Bounds on the charge gap of an acyclic C₁₄H₁₆ non-Kekulé diradical in the Hubbard model

The molecule is C₁₄H₁₆, with the SMILES [CH2]C([CH2])=CC(C=C)=C(C=C)C=CC=C. Its 14 carbons, numbered in that order, have one π orbital each, and the 13 bonds are 1–2–3, 4–5–6–7, 8–9–10, 11–12–13–14, 2–4, 5–8 and 8–11. The Hamiltonian is H = −t Σ hᵢⱼ + U Σ nᵢ↑nᵢ↓, where hᵢⱼ = Σσ (c†ᵢσ cⱼσ + h.c.) hops along a bond. Here t = 1 and U = 3, so energies are in units of t.

E(N) is the lowest energy of this finite lattice model with N π electrons and any spin. We bound Δ = E(15) + E(13) − 2E(14), the model's ionization energy less its electron affinity.

Bounds are rounded outwards (lower ones down, upper ones up). Differences and percentages come from the printed numbers.

The Hückel levels are ±2.2186, ±1.7835, ±1.5307, ±1.2815, ±0.7837, ±0.5452 and 0 (twice), so 14 free electrons leave an open shell, with two in the two orbitals at 0. The graph is bipartite, so particle–hole symmetry gives E(15) = E(13) + 3.

energy | N = 13 | N = 14 | N = 15 | second difference
free electrons | −16.2864 | −16.2864 | −16.2864 | 0.0000
least interaction energy | 0 | 0 | 3 | 3
best determinant found (upper bounds) | −8.413 | −7.620 | −5.413 | 1.414
matrix-product state (upper bounds) | −9.935 | −8.880 | −6.935 | 0.890

To prove Δ > 0, lower bounds on E(13) and E(15) must add up to more than 2×(−8.880) = −17.760. For each N we minimize ⟨H⟩ over moments for which ⟨A†B⟩ is a positive semidefinite matrix and ⟨A†(Σnᵢ − N)⟩ = 0, averaging over the symmetry (1↔3), and verify the dual solution in interval arithmetic. For N = 13 and 15 every multiplet has a member with total Sᶻ = ½, so that is fixed too. Rung 0 draws A and B from 1, cᵢσ, nᵢ, nᵢ↑nᵢ↓, cᵢ↑cᵢ↓ and the spins Sᵢ, and each later rung adds a family, all together with adjoints, spin-rotated images and i ↔ j.

rung | added | most moments | seconds | E(13) ≥ | E(14) ≥ | E(15) ≥ | Δ ≥ | Δ ≤
0 | – | 1063 | 2.6 | −16.287 | −16.287 | −13.287 | −11.814 | 15.704
1 | nᵢ↓cᵢ↑ on the 14 atoms | 1535 | 4.1 | −11.027 | −9.957 | −8.027 | −1.294 | 3.044
2 | Sᶻᵢcⱼ↑ + S⁻ᵢcⱼ↓ on the 13 bonds | 3147 | 22 | −10.453 | −9.352 | −7.453 | −0.146 | 1.834

No rung decides the sign of Δ, which the trial states put at 0.890. The last brackets on the three energies are 0.518, 0.472 and 0.518 wide, which makes that on Δ 1.980 wide, or 222% of the trial states' |Δ|.

Rung 1 gives these bounds when it is told less about the sector.

rung 1 with | E(13) ≥ | E(14) ≥ | E(15) ≥ | Δ ≥ | Δ ≤
no condition on Sᶻ | −11.065 | −9.957 | −8.065 | −1.370 | 3.044
only ⟨Σnᵢ⟩ = N | −11.065 | −9.957 | −8.065 | −1.370 | 3.044

These are some of the last rung's uncertified moments, with the symmetry-averaged trial states' in brackets.

moment | N = 13 | N = 14 | N = 15
⟨n₁⟩ | 0.944 (0.970) | 1.000 (1.000) | 1.056 (1.030)
⟨n₂⟩ | 0.921 (0.963) | 1.000 (1.000) | 1.079 (1.037)
⟨n₄⟩ | 0.906 (0.878) | 1.000 (1.000) | 1.094 (1.122)
⟨n₅⟩ | 0.905 (0.913) | 1.000 (1.000) | 1.095 (1.087)
⟨n₆⟩ | 0.955 (0.980) | 1.000 (1.000) | 1.045 (1.020)
⟨n₇⟩ | 0.953 (0.970) | 1.000 (1.000) | 1.047 (1.030)
⟨n₈⟩ | 0.886 (0.826) | 1.000 (1.000) | 1.114 (1.174)
Σ⟨nᵢ↑nᵢ↓⟩ | 1.238 (1.420) | 1.554 (1.680) | 2.238 (2.420)

For other values of U rung 2 gives:

U | E(13) | E(14) | E(15) | Δ ≥ | trial Δ | Δ ≤
1 | [−13.779, −13.655] | [−13.409, −13.261] | [−12.779, −12.655] | −0.036 | 0.212 | 0.508
2 | [−11.882, −11.561] | [−11.124, −10.804] | [−9.882, −9.561] | −0.156 | 0.486 | 1.126
4 | [−9.367, −8.690] | [−7.979, −7.412] | [−5.367, −4.690] | 0.090 | 1.444 | 2.578
8 | [−6.895, −5.964] | [−4.822, −4.248] | [1.105, 2.036] | 2.706 | 4.568 | 5.716
16 | [−5.118, −4.176] | [−2.579, −2.214] | [10.882, 11.824] | 10.192 | 12.076 | 12.806